A one-dimensional cluster A₂BC with contact forces

The real line holds two bosons A of mass 3, one particle B of mass 1 and a fixed centre C. H = Σpᵢ²/2mᵢ + Σgᵢⱼδ(xᵢ − xⱼ) over six pairs (ħ = 1), where g(AA) = 1, g(AB) = −4, g(AC) = −1 and g(BC) = −2. Is A₂BC stable, and where is the bottom E of its spectrum?

Decimal bounds, including those on the margin of stability, are rounded outwards (lower ones down, upper ones up). Percentages come from the printed bounds.

A pair of reduced mass μ has the cusp exp(−κ|x|), with κ = −μg: κ(AA) = −1 × 3/2 = −3/2, κ(AB) = 4 × 3/4 = 3, κ(AC) = 1 × 3 = 3 and κ(BC) = 2 × 1 = 2. So AB is bound at −½ × 3 × 4 = −6, AC is bound at −½ × 3 × 1 = −3/2 and BC is bound at −½ × 2 × 2 = −2.

Share each particle's kinetic energy equally among its attractive pairs (two for A, three for B), which then have reduced masses μ(AB) = 2, μ(AC) = 6 and μ(BC) = 3. Dropping the AA repulsion leaves E ≥ −Σμg²/2 = −44.

Barta: E is at least the least Hψ/ψ of any positive ψ. The product ψ of the six cusps cancels every δ, and decays in each gap at the rate a = Σκ of the pairs spanning it. With vᵢ = −∂ᵢ ln ψ/mᵢ, the six orderings up to reflection have
ordering | a | v | Hψ/ψ = −Σ½mv² | probability
AABC | 9/2, 12, 8 | −3/2, −5/2, 4, 0 | −27/8 − 75/8 − 8 = −83/4 | 78/781
AACB | 9/2, 12, 8 | −3/2, −5/2, 0, 8 | −27/8 − 75/8 − 32 = −179/4 | 78/781
ABAC | 9/2, 13/2, 8 | −3/2, −2, −1/2, 0 | −27/8 − 2 − 3/8 = −23/4 | 144/781
ABCA | 9/2, 13/2, 9/2 | −3/2, −2, 0, 3/2 | −27/8 − 2 − 27/8 = −35/4 | 256/781
ACAB | 9/2, 13/2, 8 | −3/2, 0, −1/2, 8 | −27/8 − 3/8 − 32 = −143/4 | 144/781
BAAC | 8, 13/2, 8 | −8, 1/2, −1/2, 0 | −32 − 3/8 − 3/8 = −131/4 | 81/781
The least value, in AACB, proves E ≥ −179/4 = −44.7500. The probabilities go as 1/Πa, and averaging gives E ≤ −63911/3124 ≤ −20.4580.

The v need not be a gradient. Squaring ∂ᵢ + mᵢvᵢ proves E ≥ −max Σ½mv² whenever the separation speeds of two neighbours, before and after their exchange, add up to at least −2g: −2 for AA, 8 for AB, 2 for AC and 4 for BC. The centre C keeps v = 0. The optimum rounds to this, with v reversed and negated in mirror images.
ordering | v | Σ½mv²
AABC | −2.24, −3.24, 1.74, 0 | 24.7866
AACB | −1.08, −2.08, 0, 5.74 | 24.713
ABAC | −3.69, −2.92, 0.1, 0 | 24.70235
ABCA | −3.28, −2, 0, 2.1 | 24.7526
ACAB | −1.32, 0, −0.08, 6.64 | 24.668
BAAC | −6.91, 0.32, −0.68, 0 | 24.72125
In ACAB, for instance, AC has 1.32 + 0.68 = 2 with CAAB, CA has −0.08 + 2.08 = 2 with AACB and AB has 6.72 + 1.28 = 8 with ACBA. Hence E ≥ −24.7866.

For an upper bound, let the rate in a gap depend freely on the two groups that it separates: a = 6.3 for A–ABC, 6.8 for B–A₂C, 10.3 for C–A₂B, 12.9 for A₂–BC and 8.3 for AB–AC.
ordering | probability | v | Σ½mv² | contacts Σga
AABC | 0.0961 | −2.1, −2.2, 2.6, 0 | 17.26 | 6.3 − 51.6 − 20.6 = −65.9
AACB | 0.1456 | −2.1, −2.2, 0, 6.8 | 37.00 | 6.3 − 12.9 − 13.6 = −20.2
ABAC | 0.1494 | −2.1, −2, −2/3, 0 | 9.282 | −25.2 − 33.2 − 10.3 = −68.7
ABCA | 0.2442 | −2.1, −2, 0, 2.1 | 15.23 | −25.2 − 16.6 − 6.3 = −48.1
ACAB | 0.2263 | −2.1, 0, 0.5, 6.8 | 30.11 | −6.3 − 8.3 − 27.2 = −41.8
BAAC | 0.1384 | −6.8, −0.5, −2/3, 0 | 24.16 | −27.2 + 8.3 − 10.3 = −29.2
The unrounded entries give E ≤ −22.4770, and sums of 3, 8 and 24 such functions, with identical particles told apart and then symmetrized, give −22.7730, −23.0085 and −23.1092 (1.1 s).

Against E ≤ −23.1092, relative gaps are 90% for shared kinetic energy, 94% for Barta and 6.9% for the unrounded v, whose bound is −24.7136 (10 ms). Dropping the AA repulsion lowers that to −27.225. Uncertified, the optimum's multipliers (and the trial state) give probability 0.292 (0.249) to ACAB, 0.197 (0.234) to ABCA and 0.198 (0.166) to AACB, the trial state's three likeliest orderings, while ⟨δ⟩ is 2.02 (2.57) for AA, 4.21 (3.87) for AB, 4.27 (4.72) for AC and 4.60 (4.15) for BC.

The same bound on the fragments gives thresholds of at least −13.2426 for C + A₂B, at least −13.2252 for A + ABC, −15/2 for AB + AC, at least −2.0834 for B + A₂C and −2 for A₂ + BC. So A₂BC is stable, by at least 9.8666, or about 43% of |E|.